Local energies for hard-core bosons on a graph of six sites and eleven bonds

The bonds ⟨ij⟩ are 1–2, 1–3, 1–4, 1–5, 2–4, 2–6, 3–4, 3–5, 3–6, 4–5, 5–6. N bosons, at most one to a site, have H = Σ [V nᵢnⱼ − t(bᵢ†bⱼ + bⱼ†bᵢ)]. Enclose the lowest eigenvalue E₀ for
  (a) N = 3; t = 3; V = 4
  (b) N = 3; t = 3; V = −2
  (c) N = 3; t = 1; V = 1

Bounds are rounded outwards (lower ones down, upper ones up). Percentages come from the rounded numbers as printed.

(a) No off-diagonal element is positive, so by Perron–Frobenius some ground state is nonnegative and has every symmetry. Up to the site permutations (1 3 4 5)(2 6) and (1 4), the amplitudes (with their weights) are ψ₁ on 111000 (8), ψ₂ on 110100 (2), ψ₃ on 110001 (4), ψ₄ on 101100 (4), ψ₅ on 100101 (2). The weight w counts the configurations that share an amplitude. H is symmetric for the squared norm Σ wψ², and ⟨H⟩ = Σ wψ(Hψ)/Σ wψ². On the amplitudes, H acts as
  (Hψ)₁ = −ψ₁ − 3ψ₂ − 3ψ₃ − 3ψ₄ − 3ψ₅
  (Hψ)₂ = −12ψ₁ + 12ψ₂ − 3ψ₅
  (Hψ)₃ = −6ψ₁ − ψ₃ − 3ψ₅
  (Hψ)₄ = −6ψ₁ + 3ψ₄ − 3ψ₅
  (Hψ)₅ = −12ψ₁ − 3ψ₂ − 6ψ₃ − 6ψ₄ + 4ψ₅
The row sums are −13, −3, −10, −6, −23, so E₀ ≥ −23 (Gershgorin).

For any positive ψ, the lowest level is a weighted average of the entry-by-entry ratios Hψ/ψ, as the overlap of ψ with that nonnegative ground state shows. So the least ratio is a lower bound (Barta), while ⟨H⟩ is an upper bound. ψ = (4, 3, 4, 3, 6) gives Hψ = (−52, −30, −46, −33, −75), with ratios −13, −10, −11.5, −11, −12.5. The least gives E₀ ≥ −13, and ⟨H⟩ = (−1664 − 180 − 736 − 396 − 900)/(128 + 18 + 64 + 36 + 72) = −646/53 ≤ −12.1886.

ψ = (13, 9, 12, 9, 19) gives Hψ = (−160, −105, −147, −108, −233), with ratios of about −12.31, −11.67, −12.25, −12, −12.26. The least gives E₀ ≥ −160/13 ≥ −12.3077, and ⟨H⟩ = (−16640 − 1890 − 7056 − 3888 − 8854)/(1352 + 162 + 576 + 324 + 722) = −4791/392 ≤ −12.2219.

ψ = (41, 28, 38, 28, 60) gives Hψ = (−503, −336, −464, −342, −732), with ratios of about −12.27, −12, −12.21, −12.21, −12.2. The least gives E₀ ≥ −503/41 ≥ −12.2683, and ⟨H⟩ = (−164984 − 18816 − 70528 − 38304 − 87840)/(13448 + 1568 + 5776 + 3136 + 7200) ≤ −12.2228.

Hence −12.2683 ≤ E₀ ≤ −12.2228, a gap of 0.28% of the trial energy's depth below the best unsymmetrized configuration (at 4). Numerically (uncertified) E₀ ≈ −12.2230, so the lower bound has over 99% of the slack.

(b) Now
  (Hψ)₁ = −13ψ₁ − 3ψ₂ − 3ψ₃ − 3ψ₄ − 3ψ₅
  (Hψ)₂ = −12ψ₁ − 6ψ₂ − 3ψ₅
  (Hψ)₃ = −6ψ₁ − 13ψ₃ − 3ψ₅
  (Hψ)₄ = −6ψ₁ − 15ψ₄ − 3ψ₅
  (Hψ)₅ = −12ψ₁ − 3ψ₂ − 6ψ₃ − 6ψ₄ − 2ψ₅
The row sums are −25, −21, −22, −24, −29, so E₀ ≥ −29.

ψ = (5, 5, 4, 5, 6) gives Hψ = (−125, −108, −100, −123, −141), with ratios −25, −21.6, −25, −24.6, −23.5. The least gives E₀ ≥ −25, and ⟨H⟩ = (−5000 − 1080 − 1600 − 2460 − 1692)/(200 + 50 + 64 + 100 + 72) = −1972/81 ≤ −24.3456.

ψ = (13, 11, 11, 13, 15) gives Hψ = (−319, −267, −266, −318, −363), with ratios of about −24.54, −24.27, −24.18, −24.46, −24.2. The least gives E₀ ≥ −319/13 ≥ −24.5385, and ⟨H⟩ = (−33176 − 5874 − 11704 − 16536 − 10890)/(1352 + 242 + 484 + 676 + 450) = −6515/267 ≤ −24.4007.

ψ = (57, 48, 47, 57, 65) gives Hψ = (−1392, −1167, −1148, −1392, −1582), with ratios of about −24.42, −24.31, −24.43, −24.42, −24.34. The least gives E₀ ≥ −1148/47 ≥ −24.4256, and ⟨H⟩ = (−634752 − 112032 − 215824 − 317376 − 205660)/(25992 + 4608 + 8836 + 12996 + 8450) ≤ −24.4020.

Hence −24.4256 ≤ E₀ ≤ −24.4020, a gap of 0.13% of the trial energy's depth below the best unsymmetrized configuration (at −6). Numerically E₀ ≈ −24.4021, so the lower bound has over 99% of the slack.

(c) Now
  (Hψ)₁ = −ψ₁ − ψ₂ − ψ₃ − ψ₄ − ψ₅
  (Hψ)₂ = −4ψ₁ + 3ψ₂ − ψ₅
  (Hψ)₃ = −2ψ₁ − ψ₃ − ψ₅
  (Hψ)₄ = −2ψ₁ − ψ₅
  (Hψ)₅ = −4ψ₁ − ψ₂ − 2ψ₃ − 2ψ₄ + ψ₅
The row sums are −5, −2, −4, −3, −8, so E₀ ≥ −8.

ψ = (3, 2, 3, 2, 4) gives Hψ = (−14, −10, −13, −10, −20), with ratios of about −4.67, −5, −4.33, −5, −5. The least gives E₀ ≥ −5, and ⟨H⟩ = (−336 − 40 − 156 − 80 − 160)/(72 + 8 + 36 + 16 + 32) = −193/41 ≤ −4.7073.

ψ = (10, 7, 9, 8, 14) gives Hψ = (−48, −33, −43, −34, −67), with ratios of about −4.8, −4.71, −4.78, −4.25, −4.79. The least gives E₀ ≥ −24/5 = −4.8, and ⟨H⟩ = (−3840 − 462 − 1548 − 1088 − 1876)/(800 + 98 + 324 + 256 + 392) = −4407/935 ≤ −4.7133.

ψ = (54, 38, 49, 39, 75) gives Hψ = (−255, −177, −232, −183, −355), with ratios of about −4.72, −4.66, −4.73, −4.69, −4.73. The least gives E₀ ≥ −232/49 ≥ −4.7347, and ⟨H⟩ = (−110160 − 13452 − 45472 − 28548 − 53250)/(23328 + 2888 + 9604 + 6084 + 11250) ≤ −4.7199.

Hence −4.7347 ≤ E₀ ≤ −4.7199, a gap of 0.26% of the trial energy's depth below the best unsymmetrized configuration (at 1). Numerically E₀ ≈ −4.7200, so the lower bound has over 99% of the slack.